A lower bound from an effective Hamiltonian: 5 electrons in 5 orbitals of the radical N#C[As]C#N with its C4–N5 bond stretched to 1.55 Å

The radical C₂AsN₂ (SMILES N#C[As]C#N, with its heavy atoms numbered from the left), with its C4–N5 bond stretched from 1.15 to 1.55 Å. It lies in the xy plane. Bond lengths in Å: As–C4 1.87. We keep 5 electrons in 5 localized ROHF/def2-SVP orbitals of the doublet, and freeze the other 54. Filled in the mean field: 1 = πz(As–C4), 2 = π(C4–N5). Half filled: 3 = pz(N5). Empty: 4 = πz*(As–C4), 5 = π*(C4–N5).
H = Σ h_pq E_pq + ½ Σ (pq|rs) (E_pq E_rs − δ_qr E_ps), where E_pq = a†_p↑ a_q↑ + a†_p↓ a_q↓. It is defined by these rounded integrals, in millihartree, with h_pq = h_qp and (pq|rs) = (qp|rs) = (rs|pq). Any others are small, and are set to zero.
h11 = −1527, h22 = −1901, h33 = −1866, h44 = −1443, h55 = −1726, h13 = −178, h14 = 251, h25 = 67, h34 = −96
(11|11) = 353, (11|22) = 269, (11|33) = 233, (11|44) = 359, (11|55) = 313, (22|22) = 473, (22|33) = 463, (22|44) = 322, (22|55) = 465, (33|33) = 615, (33|44) = 282, (33|55) = 424, (44|44) = 406, (44|55) = 377, (55|55) = 507
(12|12) = 6, (13|13) = 27, (14|14) = 106, (15|15) = 8, (23|23) = 19, (24|24) = 8, (25|25) = 160, (34|34) = 41, (35|35) = 14, (45|45) = 14
(11|13) = −16, (11|14) = −35, (11|25) = 66, (11|34) = −25, (22|13) = 58, (22|14) = −82, (22|25) = −59, (22|34) = 61, (33|13) = 83, (33|14) = −42, (33|25) = −142, (33|34) = 112, (44|13) = 3, (44|14) = −82, (44|25) = 73, (44|34) = −13, (55|13) = 46, (55|14) = −109, (55|25) = 9, (55|34) = 43
(12|15) = 5, (12|23) = 5, (12|24) = −5, (12|35) = −2, (12|45) = −8, (13|14) = −28, (13|25) = −29, (13|34) = 28, (14|25) = −44, (14|34) = −10, (15|24) = −7, (15|35) = 2, (15|45) = −9, (23|24) = 3, (23|35) = −15, (23|45) = −6, (24|35) = −5, (24|45) = 8, (25|34) = −55, (35|45) = 3

The aim is a lower bound on the lowest doublet level of one symmetry from a small matrix. The search is for the few configurations that have to be treated exactly. The exact low levels and their states were computed first, by diagonalization. No proof relies on them, but they were used to pose the problem, and help to choose the symmetry, where to start, which bounds to try or keep and when to stop. A ket such as |2ud0u⟩ is the normalized, spin-adapted configuration with those occupations n1, n2, …, where u and d are single electrons that raise and lower the running spin by ½ (Condon–Shortley phases, creators in orbital order). Numbers are shown rounded, so 0.00 need not be exactly zero, and bounds are rounded outwards. Any number whose inputs aren't all shown comes from unrounded values, and a list of the lowest or largest may stop within a tie.

Setting up
Every term of H conserves the parity of n2 + n5. E₁ ≤ E₂ ≤ … are the levels of H on the 39 doublet configurations of 5 electrons with n2 + n5 even.
Measure energies from ⟨22u00|H|22u00⟩ = 2h11 + 2h22 + h33 + (11|11) + (22|22) + 4(11|22) + 2(11|33) + 2(22|33) − 2(12|12) − (13|13) − (23|23) = −2·1527 − 2·1901 − 1866 + 353 + 473 + 4·269 + 2·233 + 2·463 − 2·6 − 27 − 19 = −5486. The mean field of |22u00⟩, F_pq = h_pq + Σ_r n_r [(pq|rr) − ½(pr|rq)], has F11 = −422.5, F22 = −442.5, F33 = −212.5, F44 = 66.5, F55 = 79, F13 = −41.5 and F34 = 57, with the rest at most 1 in size.
The lowest diagonal energies:
  |22u00⟩ at 0
  ⟨2ud0u|H|2ud0u⟩ = F55 − F22 − (22|55) + 1.5(23|23) + ½(25|25) = 79 + 442.5 − 465 + 1.5·19 + ½·160 = 165 (π → π*)
  ⟨u2du0|H|u2du0⟩ = F44 − F11 − (11|44) + 1.5(13|13) + ½(14|14) = 66.5 + 422.5 − 359 + 1.5·27 + ½·106 = 223.5 (πz → πz*)
  |202u0⟩ at 238
  ⟨u2200|H|u2200⟩ = F33 − F11 + ½(33|33) − (11|33) + ½(13|13) = −212.5 + 422.5 + ½·615 − 233 + ½·27 = 298 (πz → pz(N5))

Round 1
Gershgorin's theorem, with positive weights w, comes from a square (w_g c_f ± w_f c_g)² in the amplitudes of each two coupled configurations. Outside a chosen model space, it puts H above the diagonal matrix G_f = H_ff − R_f/w_f, with R_f = Σ |H_fg| w_g over the others outside. If the model space has m configurations, then by min-max level m + 1 is at least the lowest row G_f.
Take |22u00⟩ as the model space. To reach a target t, start at w = 1 and keep raising each weight to the first whole number above R_f/(H_ff − t).
Take the target t = −590, the best for the fold below of ten that were tried, each raised by bisection as far as limited weights allow. 11 rows fall short, the worst needing 987/813.5 = 1.2 for |u2du0⟩, 1243/888 = 1.4 for |u2200⟩ and 1341/1110 = 1.2 for |uu20d⟩. The weights settle at 8 for |u2200⟩; 7 for |u2du0⟩ and |uu20d⟩; 2 to 6 for 30 more; 1 elsewhere. For example:
  |u2200⟩: 298 − (239·7 to |uu20d⟩ + 145·6 to |ud20u⟩ + 4551 to 20 others)/8 = −589
Let i and j run over a model space, and on the span of the other configurations let H be at least a diagonal matrix with entries b_f > e. Completing the square in their amplitudes folds them into the effective Hamiltonian M_ij = H_ij − Σ_f H_if H_fj/(b_f − e) (Löwdin's partitioning). As H − e has no more negative eigenvalues than M − e, and M falls as e rises, level k is at least the lesser of e and M's k-th eigenvalue.
Fold into |22u00⟩, with b_f = G_f and e = −601. This e is a round value near the best one, which was found numerically. The largest terms:
  |2u0ud⟩: coupling 67; H_ff = 720, b_f − e = 35
  |20u02⟩: coupling 160; H_ff = 483, b_f − e = 225
  |uuudd⟩: coupling 52; H_ff = 576, b_f − e = 24
  |uuddu⟩: coupling 32; H_ff = 465, b_f − e = 14
Then:
  M11 = 0 − 67²/35 − 52²/24 − 160²/225 − … = −614.94
So E₁ ≥ −615.
A configuration with the coupling v to M's eigenvector costs the bound v²/(b_f − e), against a second-order estimate of v²/(H_ff − e). Moving it into the model space should save about the difference, but moving in a low configuration may instead raise every b_f.
Candidates:
  |2u0ud⟩: H_ff = 720, v = 67, cost 129, estimate 3.4
  |20u02⟩: H_ff = 483, v = 160, cost 114, estimate 24
  |u2200⟩: H_ff = 298, v = 0, cost 0, estimate 0
  |uu20d⟩: H_ff = 520, v = 35.5, cost 18, estimate 1.1
  |uuudd⟩: H_ff = 576, v = 52, cost 114, estimate 2.3
Moving in each pair, with a new scan of the targets for each:
  |2u0ud⟩ and |20u02⟩, with t = −550: E₁ ≥ −618
  |2u0ud⟩ and |u2200⟩, with t = −460: E₁ ≥ −585
  |2u0ud⟩ and |uu20d⟩, with t = −480: E₁ ≥ −562
  |2u0ud⟩ and |uuudd⟩, with t = −540: E₁ ≥ −617
  |20u02⟩ and |u2200⟩, with t = −490: E₁ ≥ −631
  |20u02⟩ and |uu20d⟩, with t = −500: E₁ ≥ −575
  |20u02⟩ and |uuudd⟩, with t = −540: E₁ ≥ −570
  |u2200⟩ and |uu20d⟩, with t = −480: E₁ ≥ −561
  |u2200⟩ and |uuudd⟩, with t = −490: E₁ ≥ −610
  |uu20d⟩ and |uuudd⟩, with t = −510: E₁ ≥ −573

Round 2
Take |22u00⟩, |u2200⟩ and |uu20d⟩ as the model space.
Take the target t = −480. Nine rows fall short, the worst needing 822/703.5 = 1.2 for |u2du0⟩, 1075/805 = 1.3 for |220u0⟩ and 1047/879 = 1.2 for |ududu⟩. The weights settle at 8 for |220u0⟩; 7 for |u2du0⟩ and |2u0ud⟩; 2 to 6 for 28 more; 1 elsewhere. For example:
  |220u0⟩: 325 − (255·7 to |2u0ud⟩ + 160·6 to |200u2⟩ + 3630 to 18 others)/8 = −472
Fold into |22u00⟩, |u2200⟩ and |uu20d⟩, with b_f = G_f and e = −561. The largest terms:
  |20u02⟩: couplings 160, 0, 36; H_ff = 483, b_f − e = 95
  |u2ud0⟩: couplings −18, 135, −76.5; H_ff = 316.5, b_f − e = 156
  |ud20u⟩: couplings −21, 145, −132; H_ff = 364, b_f − e = 115
  |uudud⟩: couplings 18.5, 57.5, −109; H_ff = 462, b_f − e = 100
  |u0202⟩: couplings 0, 160, −162; H_ff = 622, b_f − e = 264
Then:
  M11 = 0 − 160²/95 − 106²/128 − 67²/168 − … = −453.2
  M22 = 298 − 145²/115 − 135²/156 − 117²/137 − … = −335.6
  M33 = 520 − 132²/115 − 109²/100 − 162²/264 − … = −101.5
  M23 = −238.8 + 145·132/115 + 160·162/264 + 135·76.5/156 + … = 207.0
  M13 = 35.5 − 160·36/95 − 52·106/205 − 21·132/115 + … = −73.7
M's lower triangle:
  |22u00⟩: −453.2
  |u2200⟩: 76.53, −335.6
  |uu20d⟩: −73.7, 207.0, −101.5
Its eigenvalues are −558.6, −352.4 and 20.6. So E₁ ≥ −561.
The eigenvector for E₁ is (0.70, −0.60, 0.38). Candidates:
  |220u0⟩: H_ff = 325, v = 17.4, cost 3.4, estimate 0.34
  |20u02⟩: H_ff = 483, v = 126, cost 168, estimate 15
  |u2ud0⟩: H_ff = 316.5, v = −123, cost 97, estimate 17
  |u2du0⟩: H_ff = 223.5, v = 109, cost 87, estimate 15
  |ud20u⟩: H_ff = 364, v = −152, cost 200, estimate 25
Moving in each pair, with a new scan of the targets for each, but keeping equal weights where they do nearly as well:
  |220u0⟩ and |20u02⟩, with t = −380: E₁ ≥ −494
  |220u0⟩ and |u2ud0⟩, with t = −380: E₁ ≥ −502
  |220u0⟩ and |u2du0⟩, with t = 0.2 H_ff − 440: E₁ ≥ −500
  |220u0⟩ and |ud20u⟩, with equal weights: E₁ ≥ −555
  |20u02⟩ and |u2ud0⟩, with t = −440: E₁ ≥ −493
  |20u02⟩ and |u2du0⟩, with t = −410: E₁ ≥ −475
  |20u02⟩ and |ud20u⟩, with t = −450: E₁ ≥ −490
  |u2ud0⟩ and |u2du0⟩, with t = −400: E₁ ≥ −479
  |u2ud0⟩ and |ud20u⟩, with t = −450: E₁ ≥ −522
  |u2du0⟩ and |ud20u⟩, with t = −420: E₁ ≥ −498

Round 3
Take |22u00⟩, |u2200⟩, |uu20d⟩, |20u02⟩ and |u2du0⟩ as the model space.
Take the target t = −410. Eight rows fall short, the worst needing 969/735 = 1.3 for |220u0⟩, 1021/809 = 1.3 for |ududu⟩ and 989/872 = 1.1 for |uudud⟩. The weights settle at 7 for |220u0⟩; 6 for |uduud⟩, |ududu⟩, |uudud⟩ and |2u0ud⟩; 2 to 5 for 24 more; 1 elsewhere. For example:
  |220u0⟩: 325 − (255·6 to |2u0ud⟩ + 160·5 to |200u2⟩ + 2627 to 17 others)/7 = −383
Fold into |22u00⟩, |u2200⟩, |uu20d⟩, |20u02⟩ and |u2du0⟩, with b_f = G_f and e = −475. The largest terms:
  |2uu0d⟩: couplings 8.6, −33, −10, −93, −38; H_ff = 301, b_f − e = 75
  |u2ud0⟩: couplings −18, 135, −76.5, 0, 56; H_ff = 316.5, b_f − e = 174
  |ud20u⟩: couplings −21, 145, −132, −18, −21.5; H_ff = 364, b_f − e = 122
  |uudud⟩: couplings 18.5, 57.5, −109, 22, 21; H_ff = 462, b_f − e = 116
  |u0202⟩: couplings 0, 160, −162, 21, 0; H_ff = 622, b_f − e = 255
  |00u22⟩: couplings 0, 0, 0, 106, 0; H_ff = 1032, b_f − e = 80
Then:
  M11 = 0 − 106²/135 − 67²/123 − 52²/185 − … = −196.8
  M22 = 298 − 145²/122 − 135²/174 − 160²/255 − … = −232.8
  M33 = 520 − 132²/122 − 109²/116 − 162²/255 − … = −53.0
  M44 = 483 − 106²/80 − 93²/75 − 60²/123 − … = 69.2
  M23 = −238.8 + 145·132/122 + 160·162/255 + 135·76.5/174 + … = 146.0
M's lower triangle:
  |22u00⟩: −196.8
  |u2200⟩: 57.16, −232.75
  |uu20d⟩: 1.8, 145.96, −53.04
  |20u02⟩: 70.1, −18.3, 14.7, 69.2
  |u2du0⟩: −22.95, −217.42, 34.2, −132.1, −130.47
Its eigenvalues are −474.5, −209.3, −80.1, 36.65 and 183.5. So E₁ ≥ −475.
The eigenvector for E₁ is (−0.15, 0.73, −0.31, 0.19, 0.56). Candidates:
  |220u0⟩: H_ff = 325, v = −79.7, cost 69, estimate 7.9
  |2u0ud⟩: H_ff = 720, v = 19.5, cost 3.1, estimate 0.32
  |u2ud0⟩: H_ff = 316.5, v = 156, cost 141, estimate 31
  |ud20u⟩: H_ff = 364, v = 134.5, cost 148, estimate 22
  |u0202⟩: H_ff = 622, v = 171, cost 114, estimate 27
Moving in each pair, with a new scan of the targets for each:
  |220u0⟩ and |2u0ud⟩, with t = 0.2 H_ff − 380: E₁ ≥ −446
  |220u0⟩ and |u2ud0⟩, with t = 0.2 H_ff − 390: E₁ ≥ −445
  |220u0⟩ and |ud20u⟩, with t = 0.2 H_ff − 390: E₁ ≥ −440
  |220u0⟩ and |u0202⟩, with t = 0.2 H_ff − 390: E₁ ≥ −441
  |2u0ud⟩ and |u2ud0⟩, with t = −330: E₁ ≥ −452
  |2u0ud⟩ and |ud20u⟩, with t = −320: E₁ ≥ −452
  |2u0ud⟩ and |u0202⟩, with t = −330: E₁ ≥ −450
  |u2ud0⟩ and |ud20u⟩, with t = 0.2 H_ff − 430: E₁ ≥ −438
  |u2ud0⟩ and |u0202⟩, with t = 0.2 H_ff − 430: E₁ ≥ −435
  |ud20u⟩ and |u0202⟩, with t = −380: E₁ ≥ −455

Round 4
Take |22u00⟩, |u2200⟩, |uu20d⟩, |20u02⟩, |u2du0⟩, |u2ud0⟩ and |u0202⟩ as the model space.
Take the target t = 0.2 H_ff − 430. 11 rows fall short, the worst needing 957/690 = 1.4 for |220u0⟩, 963/749 = 1.3 for |ududu⟩ and 1204/1006 = 1.2 for |2u0ud⟩. The weights settle at 31 for |220u0⟩; 28 for |2u0ud⟩; 24 for |uudud⟩ and |200u2⟩; 23 for |2u0du⟩; 3 to 22 for 27 more. For example:
  |220u0⟩: 325 − (255·28 to |2u0ud⟩ + 160·24 to |200u2⟩ + 10327 to 16 others)/31 = −362
Fold into |22u00⟩, |u2200⟩, |uu20d⟩, |20u02⟩, |u2du0⟩, |u2ud0⟩ and |u0202⟩, with b_f = 0.2 H_ff − 430 and e = −435. The largest terms:
  |220u0⟩: couplings 1, −28, 0, 0, −106, 12, 0; H_ff = 325, b_f − e = 70
  |2uu0d⟩: couplings 8.6, −33, −10, −93, −38, −58, −36; H_ff = 301, b_f − e = 65
  |ud20u⟩: couplings −21, 145, −132, −18, −21.5, 48, 86; H_ff = 364, b_f − e = 78
  |uuudd⟩: couplings 52, −71, 106, 62, 0, −3.5, −78; H_ff = 576, b_f − e = 120
  |uudud⟩: couplings 18.5, 57.5, −109, 22, 21, −13, 46; H_ff = 462, b_f − e = 97
  |u0ud2⟩: couplings 0, 0, −80, 43, 0, 160, 91; H_ff = 817.5, b_f − e = 168.5
  |u0du2⟩: couplings 0, 0, 43, 64, 160, 0, −92; H_ff = 724.5, b_f − e = 150
Then:
  M11 = 0 − 106²/108 − 67²/149 − 44²/74 − … = −236.4
  M22 = 298 − 145²/78 − 71²/120 − 57.5²/97 − … = −164.1
  M33 = 520 − 132²/78 − 109²/97 − 106²/120 − … = −50.9
  M44 = 483 − 93²/65 − 106²/211 − 62²/120 − … = 111.4
  M23 = −238.8 + 145·132/78 + 57.5·109/97 + 71·106/120 + … = 98.9
M's lower triangle:
  |22u00⟩: −236.4
  |u2200⟩: 65.3, −164.1
  |uu20d⟩: −9.2, 98.9, −50.9
  |20u02⟩: 50.9, 3.6, −32.2, 111.4
  |u2du0⟩: −21.0, −177.4, −37.0, −174.1, −238.3
  |u2ud0⟩: −94.8, −4.1, 69.9, −150.7, 48.1, −91.9
  |u0202⟩: 55.9, −160.6, 135.5, 24.4, 72.6, −184.7, 219.1
Its lowest eigenvalues are −431.8, −332.1, −290.6, −121.2 and 61.9. So E₁ ≥ −435.

A trial state for E₁
Let ψ be the normalized lowest state in a trial space of selected configurations, with the mean μ (an upper bound), the residual r = (H − μ)ψ and the variance σ² = |r|². Select |22u00⟩, |u2200⟩, |uu20d⟩, |20u02⟩, |u2du0⟩, |u2ud0⟩ and |u0202⟩. Then μ = −57.2 and σ² = 23900. Here ψ = 0.92|22u00⟩ − 0.27|20u02⟩ − 0.17|u2du0⟩ − 0.16|u2200⟩ + 0.12|u2ud0⟩ − 0.07|uu20d⟩ + 0.03|u0202⟩.

Result
So E₁ lies in [−435, −57.2], a window of 377.8. Diagonalization gives E₁ = −105.4 and E₂ = −26 (computed).

A second case: 5 electrons in 5 orbitals of the radical N#C[As]C#N with its C4–N5 bond stretched to 1.80 Å

The radical C₂AsN₂ (SMILES N#C[As]C#N, with its heavy atoms numbered from the left), with its C4–N5 bond stretched from 1.15 to 1.80 Å. It lies in the xy plane. Bond lengths in Å: As–C4 1.86. We keep 5 electrons in 5 localized ROHF/def2-SVP orbitals of the doublet, and freeze the other 54. Filled in the mean field: 1 = πz(As–C4), 2 = π(C4–N5). Half filled: 3 = pz(N5). Empty: 4 = πz*(As–C4), 5 = π*(C4–N5).
Now H has these integrals:
h11 = −1421, h22 = −1888, h33 = −1938, h44 = −1314, h55 = −1618, h13 = −107, h14 = 223, h25 = 121, h34 = −82
(11|11) = 360, (11|22) = 224, (11|33) = 201, (11|44) = 364, (11|55) = 336, (22|22) = 524, (22|33) = 528, (22|44) = 257, (22|55) = 386, (33|33) = 671, (33|44) = 231, (33|55) = 345, (44|44) = 400, (44|55) = 387, (55|55) = 521
(12|12) = 3, (13|13) = 9, (14|14) = 114, (15|15) = 10, (23|23) = 26, (24|24) = 4, (25|25) = 116, (34|34) = 18, (35|35) = 8, (45|45) = 16
(11|13) = −12, (11|14) = −33, (11|25) = 63, (11|34) = −19, (22|13) = 37, (22|14) = −68, (22|25) = −108, (22|34) = 53, (33|13) = 48, (33|14) = −51, (33|25) = −141, (33|34) = 81, (44|13) = −4, (44|14) = −72, (44|25) = 71, (44|34) = −16, (55|13) = 17, (55|14) = −128, (55|25) = 62, (55|34) = 10
(12|15) = 5, (12|23) = 3, (12|24) = −2, (12|45) = −6, (13|14) = −18, (13|25) = −14, (13|34) = 10, (14|25) = −33, (14|34) = −8, (15|24) = −5, (15|45) = −12, (23|24) = 4, (23|35) = −14, (23|45) = −4, (24|35) = −3, (24|45) = 6, (25|34) = −32

The aim is a lower bound on the lowest doublet level of one symmetry from a small matrix. The search is for the few configurations that have to be treated exactly. Again the exact levels and states were used to pose the problem, and help to choose the symmetry, where to start, which bounds to try or keep and when to stop.

Setting up
Every term of H conserves the parity of n2 + n5. E₁ ≤ E₂ ≤ … are the levels of H on the 39 doublet configurations of 5 electrons with n2 + n5 even.
Measure energies from ⟨22u00|H|22u00⟩ = 2h11 + 2h22 + h33 + (11|11) + (22|22) + 4(11|22) + 2(11|33) + 2(22|33) − 2(12|12) − (13|13) − (23|23) = −2·1421 − 2·1888 − 1938 + 360 + 524 + 4·224 + 2·201 + 2·528 − 2·3 − 9 − 26 = −5359. The mean field of |22u00⟩ has F11 = −419.5, F22 = −404, F33 = −179.5, F44 = 32, F55 = 41, F13 = −24 and F34 = 40.5.
The lowest diagonal energies:
  |22u00⟩ at 0
  ⟨2ud0u|H|2ud0u⟩ = F55 − F22 − (22|55) + 1.5(23|23) + ½(25|25) = 41 + 404 − 386 + 1.5·26 + ½·116 = 156 (π → π*)
  ⟨u2du0|H|u2du0⟩ = F44 − F11 − (11|44) + 1.5(13|13) + ½(14|14) = 32 + 419.5 − 364 + 1.5·9 + ½·114 = 158 (πz → πz*)
  |202u0⟩ at 202

Round 1
Take |22u00⟩ as the model space.
Take the target t = −470, the best for the fold below of ten that were tried, each raised by bisection as far as limited weights allow. 12 rows fall short, the worst needing 930/698 = 1.3 for |2uu0d⟩, 971/778.5 = 1.2 for |ududu⟩ and 976/841.5 = 1.2 for |uudud⟩. The weights settle at 8 for |2uu0d⟩; 2 to 7 for 32 more; 1 elsewhere. For example:
  |2uu0d⟩: 228 − (216.8·6 to |20u02⟩ + 93.5·7 to |2ud0u⟩ + 3552 to 21 others)/8 = −460
Fold into |22u00⟩, with b_f = G_f and e = −468. This e is a round value near the best one, which was found numerically. The largest terms:
  |20u02⟩: coupling 116; H_ff = 623, b_f − e = 64
  |uuudd⟩: coupling 40; H_ff = 475, b_f − e = 64
  |uuddu⟩: coupling 24; H_ff = 419.5, b_f − e = 6.6
  |02u20⟩: coupling 114; H_ff = 435, b_f − e = 190
Then:
  M11 = 0 − 116²/64 − 24²/6.6 − 114²/190 − … = −477.42
So E₁ ≥ −477.5.
Candidates:
  |2uu0d⟩: H_ff = 228, v = 8.6, cost 9.7, estimate 0.11
  |20u02⟩: H_ff = 623, v = 116, cost 211, estimate 12
  |uuddu⟩: H_ff = 419.5, v = 24.2, cost 89, estimate 0.66
  |ududu⟩: H_ff = 308.5, v = −19, cost 12, estimate 0.46
Moving in each one, with a new scan of the targets for each:
  |2uu0d⟩, with t = 0.2 H_ff − 460: E₁ ≥ −510
  |20u02⟩, with t = −420: E₁ ≥ −492
  |uuddu⟩, with t = −440: E₁ ≥ −472
  |ududu⟩, with t = 0.2 H_ff − 470: E₁ ≥ −464

Round 2
Take |22u00⟩ and |ududu⟩ as the model space.
Take the target t = 0.2 H_ff − 470. 17 rows fall short, the worst needing 923/652 = 1.4 for |2uu0d⟩, 896/740 = 1.2 for |uu20d⟩ and 923/767 = 1.2 for |uudud⟩. The weights settle at 32 for |2uu0d⟩; 27 for |uduud⟩; 26 for |uudud⟩ and |uuudd⟩; 3 to 25 for 33 more. For example:
  |2uu0d⟩: 228 − (217·24 to |20u02⟩ + 114·21 to |0uu2d⟩ + 13262 to 20 others)/32 = −424
Fold into |22u00⟩ and |ududu⟩, with b_f = 0.2 H_ff − 470 and e = −464. The largest terms:
  |20u02⟩: couplings 116, −10.5; H_ff = 623, b_f − e = 119
  |ud20u⟩: couplings −9.9, 71; H_ff = 218, b_f − e = 38
  |uuudd⟩: couplings 40, −75; H_ff = 475, b_f − e = 89
  |uuddu⟩: couplings 24, −110; H_ff = 419.5, b_f − e = 78
  |02u20⟩: couplings 114, −10.5; H_ff = 435, b_f − e = 81
Then:
  M11 = 0 − 114²/81 − 116²/119 − 33²/53 − … = −362.1
  M22 = 308.5 − 110²/78 − 71²/38 − 107²/179 − … = −363.3
  M12 = −19 + 24·110/78 + 40·75/89 + 9.9·71/38 + … = 93.8
M's lower triangle:
  |22u00⟩: −362.1
  |ududu⟩: 93.8, −363.3
Its eigenvalues are −456.5 and −268.9. So E₁ ≥ −464.
The eigenvector for E₁ is (−0.70, 0.71). Candidates:
  |2uu0d⟩: H_ff = 228, v = −0.83, cost 0.017, estimate 0.001
  |u2du0⟩: H_ff = 158, v = −15, cost 8.8, estimate 0.36
  |ud20u⟩: H_ff = 218, v = 57, cost 87, estimate 4.8
  |uuddu⟩: H_ff = 419.5, v = −95, cost 116, estimate 10
  |02u20⟩: H_ff = 435, v = −88, cost 95, estimate 8.6
Moving in each pair, with a new scan of the targets for each:
  |2uu0d⟩ and |u2du0⟩, with t = −320: E₁ ≥ −437
  |2uu0d⟩ and |ud20u⟩, with t = 0.2 H_ff − 400: E₁ ≥ −462
  |2uu0d⟩ and |uuddu⟩, with t = 0.2 H_ff − 390: E₁ ≥ −465
  |2uu0d⟩ and |02u20⟩, with t = −350: E₁ ≥ −431
  |u2du0⟩ and |ud20u⟩, with t = −380: E₁ ≥ −426
  |u2du0⟩ and |uuddu⟩, with t = −380: E₁ ≥ −419
  |u2du0⟩ and |02u20⟩, with t = 0.2 H_ff − 430: E₁ ≥ −422
  |ud20u⟩ and |uuddu⟩, with t = −390: E₁ ≥ −429
  |ud20u⟩ and |02u20⟩, with t = −410: E₁ ≥ −432
  |uuddu⟩ and |02u20⟩, with t = −410: E₁ ≥ −422

Round 3
Take |22u00⟩, |ududu⟩, |u2du0⟩ and |uuddu⟩ as the model space.
Take the target t = −380. Eight rows fall short, the worst needing 890/608 = 1.5 for |2uu0d⟩, 868/718 = 1.2 for |uu20d⟩ and 974/855 = 1.1 for |uuudd⟩. The weights settle at 7 for |2uu0d⟩; 2 to 5 for 28 more; 1 elsewhere. For example:
  |2uu0d⟩: 228 − (217·5 to |20u02⟩ + 93.5·5 to |2ud0u⟩ + 2369 to 18 others)/7 = −332
Fold into |22u00⟩, |ududu⟩, |u2du0⟩ and |uuddu⟩, with b_f = G_f and e = −419. The largest terms:
  |220u0⟩: couplings 0, −7, −68, −12; H_ff = 325, b_f − e = 57
  |20u02⟩: couplings 116, −10.5, 0, 29; H_ff = 623, b_f − e = 154
  |u2ud0⟩: couplings −6.1, −6.1, 83, 17; H_ff = 272, b_f − e = 40
  |uuudd⟩: couplings 40, −75, 0, 45; H_ff = 475, b_f − e = 86
  |u0ud2⟩: couplings 0, −107, 0, 48; H_ff = 926, b_f − e = 64
  |u0du2⟩: couplings 0, 76, 116, 108; H_ff = 812, b_f − e = 151
Then:
  M11 = 0 − 116²/154 − 114²/237 − 40²/86 − … = −203.7
  M22 = 308.5 − 107²/64 − 75²/86 − 66²/69 − … = −199.9
  M33 = 158 − 83²/40 − 116²/151 − 68²/57 − … = −319.0
  M44 = 419.5 − 108²/151 − 75²/93 − 53²/70 − … = 48.6
  M34 = 4.9 − 116·108/151 − 83·17/40 − 68·12/57 + … = −158.2
M's lower triangle:
  |22u00⟩: −203.7
  |ududu⟩: 26.1, −199.88
  |u2du0⟩: −5.6, −69.53, −319.0
  |uuddu⟩: −75.1, −71.0, −158.2, 48.6
Its eigenvalues are −417.9, −228.2, −157.05 and 129.2. So E₁ ≥ −419.
The eigenvector for E₁ is (0.10, 0.38, 0.85, 0.36). Candidates:
  |220u0⟩: H_ff = 325, v = −64.5, cost 73, estimate 5.6
  |2uu0d⟩: H_ff = 228, v = −19, cost 4.2, estimate 0.56
  |u2ud0⟩: H_ff = 272, v = 73.64, cost 136, estimate 7.85
  |uu20d⟩: H_ff = 338, v = 25.2, cost 14, estimate 0.84
  |u0du2⟩: H_ff = 812, v = 166, cost 182, estimate 22
Moving in each pair, with a new scan of the targets for each:
  |220u0⟩ and |2uu0d⟩, with t = −290: E₁ ≥ −421
  |220u0⟩ and |u2ud0⟩, with t = −330: E₁ ≥ −384
  |220u0⟩ and |uu20d⟩, with t = −310: E₁ ≥ −405
  |220u0⟩ and |u0du2⟩, with t = 0.2 H_ff − 350: E₁ ≥ −387
  |2uu0d⟩ and |u2ud0⟩, with t = −270: E₁ ≥ −386
  |2uu0d⟩ and |uu20d⟩, with t = 0.2 H_ff − 310: E₁ ≥ −403
  |2uu0d⟩ and |u0du2⟩, with t = −270: E₁ ≥ −393
  |u2ud0⟩ and |uu20d⟩, with t = −320: E₁ ≥ −380
  |u2ud0⟩ and |u0du2⟩, with t = −310: E₁ ≥ −367
  |uu20d⟩ and |u0du2⟩, with t = −290: E₁ ≥ −357

Round 4
Take |22u00⟩, |ududu⟩, |u2du0⟩, |uuddu⟩, |uu20d⟩ and |u0du2⟩ as the model space.
Take the target t = −290. Eight rows fall short, the worst needing 543/446 = 1.2 for |2ud0u⟩, 849/518 = 1.6 for |2uu0d⟩ and 769/615 = 1.3 for |220u0⟩. The weights settle at 8 for |2uu0d⟩; 6 for |2ud0u⟩; 2 to 5 for 25 more; 1 elsewhere. For example:
  |2uu0d⟩: 228 − (217·5 to |20u02⟩ + 114·5 to |0uu2d⟩ + 2312 to 16 others)/8 = −268
Fold into |22u00⟩, |ududu⟩, |u2du0⟩, |uuddu⟩, |uu20d⟩ and |u0du2⟩, with b_f = G_f and e = −357. The largest terms:
  |20u02⟩: couplings 116, −10.5, 0, 29, 17, 88; H_ff = 623, b_f − e = 123
  |u2200⟩: couplings 0, 30.5, −83, −2.6, −235, 0; H_ff = 379, b_f − e = 188
  |ud20u⟩: couplings −9.9, 71, −12, 27, −92, −17.5; H_ff = 218, b_f − e = 97
  |uuudd⟩: couplings 40, −75, 0, 45, 50, 0; H_ff = 475, b_f − e = 67
  |uudud⟩: couplings 14, 53, 21, 57, −52, 175; H_ff = 371.5, b_f − e = 112
  |uduud⟩: couplings 33, −6.9, −11, 53, −16, 124; H_ff = 296.5, b_f − e = 116
  |u0ud2⟩: couplings 0, −107, 0, 48, −46.5, 83; H_ff = 926, b_f − e = 133
Then:
  M11 = 0 − 116²/123 − 114²/170 − 40²/67 − … = −244.3
  M22 = 308.5 − 107²/133 − 75²/67 − 71²/97 − … = −44.9
  M33 = 158 − 83²/164 − 83²/188 − 68²/132 − … = −2.4
  M44 = 419.5 − 108²/205 − 75²/111 − 45²/67 − … = 153.3
  M46 = 108.4 − 57·175/112 − 53·124/116 − 48·83/133 + … = −133.6
M's lower triangle:
  |22u00⟩: −244.3
  |ududu⟩: 40.9, −44.9
  |u2du0⟩: −11.3, −0.5, −2.4
  |uuddu⟩: −82.3, −24.1, −41.97, 153.3
  |uu20d⟩: −27.7, 150.2, −71.6, 40.4, −191.9
  |u0du2⟩: −153.9, 84.7, 61.6, −133.6, 98.5, 61.8
Its lowest eigenvalues are −356.3, −315.1, −55.2, 34.3 and 134.5. So E₁ ≥ −357.

A trial state for E₁
Select |22u00⟩, |ududu⟩, |u2du0⟩, |uuddu⟩, |uu20d⟩ and |u0du2⟩. Then μ = −3.4 and σ² = 30600. Here ψ = 0.99|22u00⟩ − 0.06|u2du0⟩ − 0.05|uuddu⟩ − 0.05|uu20d⟩ + 0.04|ududu⟩ + 0.01|u0du2⟩.

Result
So E₁ lies in [−357, −3.4], a window of 353.6. Diagonalization gives E₁ = −76.0 and E₂ = −4 (computed).